Weighted cluster bounds for the periodic Anderson model on the comb at n = 11/6

Spin-½ electrons move on an infinite one-dimensional lattice with sites A and B in each cell. Each site i also has a second orbital, labelled i′. Each cell's bonds, with the far end's cell offset in brackets, are of two types:
  α (backbone): A–A(1), with t = 1
  β (teeth): A–B, with t = 1.5
Coordination numbers are 3 for A, and 1 for B.

  H = −Σ_bonds t T_ij + Σ_sites [U₂ d_i′ + ε′ n_i′ − v T_ii′],

with T_ij = Σ_σ (c†_iσ c_jσ + h.c.), n_i = n_i↑ + n_i↓ and d_i = n_i↑ n_i↓. Here U₂ = 8, ε′ = −2 and v = 1. There are n = 11/6 electrons per site, or 11/3 per cell, and e is the ground-state energy per site. How well do clusters of 2 to 4 sites, and stars, bound e from below?

Bounds are rounded outwards (lower ones down, upper ones up), and levels are rounded down unless marked “about”. Unless stated otherwise, gaps and percentages come from the printed numbers.

Single bonds. Sharing each site's terms equally among its bonds writes H − μ Σ (n_i + n_i′), with μ = −1, as a sum of two-site operators h.
  α, 1 per cell (1 = A, 2 = A): h = −T_12 − (1/3)(T_11′ + T_22′) + (8/3)(d_1′ + d_2′) − (1/3)(n_1′ + n_2′) + (1/3)(n_1 + n_2). With N = 0 to 8 electrons the lowest levels are 0, −0.5 − (1/6)√5 ≥ −0.8727, −1.7171, −2.0345, −2.1152, −0.9343, 0.5222, 3.5 − (1/6)√13 ≥ 2.8990 and 16/3.
  β, 1 per cell (1 = A, 2 = B): h = −1.5 T_12 − (1/3) T_11′ − T_22′ + (8/3) d_1′ + 8 d_2′ − (1/3) n_1′ + (1/3) n_1 − n_2′ + n_2. The levels are 0, −1.6686, −2.9175, −3.3428, −3.3792, −1.5741, 0.7625, 3.4954 and 32/3.
A cell has ⟨Σ (n_i + n_i′)⟩ = 11/3, so e ≥ [−2.1152 − 3.3792 − 1 × 11/3]/2 ≥ −4.5806.

Stars. Give each site its own terms, with μ = −0.2, and half of each of its bonds. Its neighbours then enter through a single orbital 2, with hopping ½√(Σt²).
  A: Σt² = 2 × 1² + 1.5², so h = −√1.0625 T_12 − T_11′ + 8 d_1′ − 1.8 n_1′ + 0.2 n_1, with lowest levels 0, −2.2928, −3.5579, −3.9462, −3.1486, −1.5667 and 4.8 for N = 0 to 6.
  B: Σt² = 1.5², so h = −0.75 T_12 − T_11′ + 8 d_1′ − 1.8 n_1′ + 0.2 n_1, with lowest levels 0, −2.2537, −3.2304, −3.4347, −2.9201, −1.5646 and 4.8 for N = 0 to 6.
So e ≥ [−3.9462 − 3.4347 − 0.2 × 11/3]/2 ≥ −4.0572.

Upper bounds come from trial states. Uncorrelated sites, filled at random so as to minimize just the on-site terms, have energy about −2.8710. A Hartree–Fock state (local spins up to 0.47 per orbital, a net spin of 0.42 per site) gives e ≤ −3.8064. Matrix-product states of bond dimension 16, 40 and 100 give e ≤ −3.8337, −3.8569 and −3.8595. A gap is the distance from a lower bound to −3.8595, relative to the energy −2.8710 + 3.8595 = 0.9885 gained over the uncorrelated sites.

Anderson's clusters. Averaging a ground state over the lattice's symmetries keeps its energy and gives equivalent terms equal means. So if a cluster operator h has the same total coefficient, for each type of term, as one cell of H − μ Σ (n_i + n_i′), then 2e − (11/3)μ = ⟨h⟩, which is at least the lowest level λ of h over all sectors of particle number and Sᶻ. Each bound has its own best μ, and a cluster's means refer to a mixture of the lowest states of h with the right density. The table gives the lower bound on e when each total is shared equally, and when the shares are optimized. Sites are named by position, so B1 is site B of cell 1.
row | sites | shape | bonds | largest sector | equal weights | optimized | gap | seconds
(a) | A0 B0 A1 | path | 1α 1β | 400 | −4.1612 | −4.1207 | 26% | 0.5
(b) | A0 B0 A1 B1 | path | 1α 2β | 4900 | −4.0234 | −4.0234 | 17% | 4
(c) | A0 A1 B1 A2 | star | 2α 1β | 4900 | −4.0915 | −3.9568 | 9.8% | 11

Number the sites as listed, from 1. Row (a) has bonds α 13, β 12. In its certificate, at μ = −0.45, h is the sum over rows of the coefficient times the average of the operators.
operators | equal share | mean at equal shares (uncertified) | optimized coefficient, rounded
T_ii′ on A, total −1:
  T_11′ | 1/2 | 0.36 | −0.86
  T_33′ | 1/2 | 0.90 | −0.14
d_i′ on A, total 8:
  d_1′ | 1/2 | 0.01 | 6.66
  d_3′ | 1/2 | 0.01 | 1.34
n_i′ on A, total −1.55:
  n_1′ | 1/2 | 0.98 | −1.2
  n_3′ | 1/2 | 0.88 | −0.35
n_i on A, total 0.45:
  n_1 | 1/2 | 1.01 | 0.36
  n_3 | 1/2 | 0.87 | 0.09
The terms that leave no choice add −T_22′ − T_13 − 1.5 T_12 + 8 d_2′ − 1.55 n_2′ + 0.45 n_2.
With 0, 1, 2, … electrons the lowest levels are about 0.00, −2.30, −4.40, −5.70, −6.22, −6.592, −6.591, −6.07, −5.07, −3.18, −0.64, 4.98, 11.60. The proved minimum gives e ≥ [−6.5925 − 0.45 × 11/3]/2 ≥ −4.1213. A separate certificate, not shown, has less rounded coefficients, and its own minimum over all particle numbers gives −4.1207. Equal weights let ⟨T_33′⟩ exceed ⟨T_11′⟩ by 0.54, and the optimum brings both to about 0.47.

Reweighting (a) gains 0.0405, or 13% of its gap at equal weights. By the unrounded bounds of separate runs, reweighting only T_ii′ gives 69% of that gain, only n_i′ with n_i gives 38% and only d_i′ gives 3%. Reweighting all but T_ii′ gives 50%, all but n_i′ with n_i gives 77% and all but d_i′ gives 88%.

The gap 0.2612 of (a) splits among the terms of H by the difference of their uncertified means:
term | coefficient per site | mean in the bound | in the best trial state | part of the gap
T_ii′ on A | −0.5 | 0.4673 | 0.5751 | −0.054
T_ii′ on B | −0.5 | 0.9493 | 0.9096 | 0.020
T_ij on α bonds | −0.5 | 1.3168 | 0.6729 | 0.322
T_ij on β bonds | −0.75 | 1.3529 | 1.4172 | −0.048
d_i′ on A | 4 | 0.0082 | 0.0097 | 0.006
d_i′ on B | 4 | 0.0149 | 0.0145 | −0.002
n_i′ on A | −1 | 0.9585 | 0.9378 | 0.021
n_i′ on B | −1 | 0.8733 | 0.8770 | −0.004

Result: −3.9568 ≤ e ≤ −3.8595, a gap of 9.8%. The lower bound comes from row (c), by a separate certificate that is not shown. The best mean-field energy found, −3.8064, is too high by 0.0531 to 0.1504.